Classical Heisenberg spins on the diamond lattice, with J₁, J₂ and J₅

The infinite diamond lattice has sites (0,0,0), (1,1,1), repeated with periods (2,2,0), (2,0,2) and (0,2,2), with metric R² = x² + y² + z². Each site has a classical unit vector S in three dimensions, and H = Σ J Sᵢ·Sⱼ, counting each pair once, with couplings labelled by symmetry class.

class | R² | example | pairs per site
1 | 3 | (0,0,0) to (1,1,1) | 2
2 | 8 | (0,0,0) to (2,2,0) | 6
5 | 19 | (0,0,0) to (3,3,1) | 6

Bound the ground-state energy per site, E₀, for (J₁, J₂, J₅) = (2, 1, 1), (−4, 2, −1), (−20, 3, 8) and (10, 2, 1).

Lower bounds given as decimals are rounded down. The field that saturates the spins is rounded up, and gaps come from the printed bounds.

The Luttinger–Tisza method relaxes |S| = 1 on every site to ⟨|S|²⟩ = 1 on average. The energy is then a quadratic form in Fourier modes, so E₀ ≥ min λ(k), where λ is the lowest eigenvalue of Λ = ½ Σ J e^(ik·r), summed over the separations r from one sublattice to another. Here k·r = ux + vy + wz, and the sublattices are those of (0,0,0) and (1,1,1). The nonzero upper entries are
Λ₁₁ = Λ₂₂ = 2J₂(cos 2u cos 2v + cos 2u cos 2w + cos 2v cos 2w)
Λ₁₂ = 2J₁(cos u cos v cos w − i sin u sin v sin w) + 2J₅(cos 3u cos 3v cos w − i sin 3u sin 3v sin w + cos 3u cos v cos 3w − i sin 3u sin v sin 3w + cos u cos 3v cos 3w − i sin u sin 3v sin 3w)

Symmetric points of the zone, with some exact eigenvalues, are:
k₁ = (0°, 0°, 0°): 6J₂ − 2J₁ − 6J₅, 2J₁ + 6J₂ + 6J₅
k₂ = (90°, 0°, 0°): −2J₂ (×2)
k₃ = (90°, 45°, 0°): −2J₂ (×2)
k₄ = (45°, 45°, 45°): −J₁ − 3J₅, J₁ + 3J₅

For (2, 1, 1), in terms of each class's mean C = ⟨Sᵢ·Sⱼ⟩, the energy per site is E = 4C₁ + 6C₂ + 6C₅ ≥ −16. A squared sum of the spins a, b, c, … of a cluster is never negative, and averaging it over the cluster's symmetry images constrains these means. Brackets give the classes of its pairs. Elaborate squares can do better than simple ones, but are listed only where they match the best bound from λ.
On the parallelogram a (0,0,0), b (2,2,0), c (−1,−1,1), d (1,1,1) [ac, ad, bd in class 1; ab, cd in 2; bc in 5], ⟨|a + b + c + d|²⟩ = 4 + 6C₁ + 4C₂ + 2C₅, so L₁ = 2 + 3C₁ + 2C₂ + C₅ ≥ 0.
On the 5-site cluster a (1,−1,−1), b (0,0,0), c (−2,2,0), d (−2,0,2), e (0,2,2) [ab in 1; bc, bd, be, cd, ce, de in 2; ac, ad, ae in 5], ⟨|2a + b + c + d + e|²⟩ = 8 + 4C₁ + 12C₂ + 12C₅, so L₂ = 2 + C₁ + 3C₂ + 3C₅ ≥ 0.
On the tetrahedron a (0,0,0), b (−2,2,0), c (−2,0,2), d (1,3,3) [ab, ac, bc in 2; ad, bd, cd in 5], L₃ = ⟨|a + b + c + 2d|²⟩ = 7 + 6C₂ + 12C₅ ≥ 0. So E + 31/6 = L₁ + L₂ + (1/6)L₃ ≥ 0.
In floating point, λ = −4, −2, −2, −5 at the symmetric points. The least found is −5, at k₄. A grid of N steps along each reciprocal period misses at most B(2π/N)²/8, where B sums bounds on Λ's second derivatives in those phases. With B = 261/8, the grids N = 8, 64, 8192 (refined only where needed, in interval arithmetic) each have the least λ = −5, and so prove E₀ ≥ −7.6, −5.040, −5.0001, in 0.3 s.
Collinear spins at azimuth k·r + φ on the site at r (one φ for each sublattice), with k = (45°, 45°, 45°), φ = (0°, −135°), all at polar angle 90° (as whenever none is given), have C = (−1/2, 0, −1/2) and E = −5. So −5.0001 ≤ E₀ ≤ −5. Relative to the size of the upper bound, the gaps were 220% (bonds), 3.3% (squares) and 0.0020% (Luttinger–Tisza, all from the grid and rounding). The lower bound used only ⟨|S|²⟩ = 1, so it holds for every mode. The uniform mode has eigenvalue 16, so at magnetization M, E ≥ −5.0001 + 21.0001M², and a field h ≥ 42.01, which adds −hM, saturates the spins.

For (−4, 2, −1), E = −8C₁ + 12C₂ − 6C₅ ≥ −26.
On the centred tetrahedron a (0,0,0), b (2,2,0), c (1,1,1), d (2,0,2), e (0,2,2) [ac, bc, cd, ce in 1; ab, ad, ae, bd, be, de in 2], ⟨|a + b − 2c + d + e|²⟩ = 8 − 16C₁ + 12C₂, so L₄ = 2 − 4C₁ + 3C₂ ≥ 0.
On the sites of L₄, L₅ = ⟨|a + b − c + d + e|²⟩ = 5 − 8C₁ + 12C₂ ≥ 0.
On the sites of L₂, ⟨|b + c + d + e − 2a|²⟩ = 8 − 4C₁ + 12C₂ − 12C₅, so L₆ = 2 − C₁ + 3C₂ − 3C₅ ≥ 0. So E + 29/4 = L₄ + (1/4)L₅ + 2L₆ ≥ 0.
Here λ = −2, −4, −4, −7 at the symmetric points. The least found is −7, at k₄. With B = 351/8, the grids N = 8, 64, 8192 each have the least λ = −7, and so prove E₀ ≥ −10.4, −7.053, −7.0001, in 0.5 s.
Collinear spins with k = (45°, 45°, 45°), φ = (0°, 45°) have C = (1/2, 0, 1/2) and E = −7. So −7.0001 ≤ E₀ ≤ −7. The gaps were 271% (bonds), 3.6% (squares) and 0.0014% (Luttinger–Tisza, all from the grid and rounding).

For (−20, 3, 8), E = −40C₁ + 18C₂ + 48C₅ ≥ −106.
On the sites of L₂, ⟨|2a − b + c + d + e|²⟩ = 8 − 4C₁ + 12C₅, so L₇ = 2 − C₁ + 3C₅ ≥ 0. So E + 44 = 6L₄ + 16L₇ ≥ 0.
Here λ = 10, −6, −6, −4 at the symmetric points. The least found is −44, at k = (60°, 0°, 0°).
Coplanar spins with k = (60°, 0°, 0°), φ = (0°, 0°) have C = (1/2, 0, −1/2) and E = −44. So E₀ = −44. The gaps were 141% (bonds) and 0 (squares).

For (10, 2, 1), E = 20C₁ + 12C₂ + 6C₅ ≥ −38. Better, E + 14 = 6L₁ + 2(1 + C₁) ≥ 0.
Here λ = −14, −4, −4, −13 at the symmetric points. The least found is −14, at k₁.
Collinear spins with k = (0°, 0°, 0°), φ = (0°, 180°) have C = (−1, 1, −1) and E = −14. So E₀ = −14. The gaps were 171% (bonds) and 0 (squares).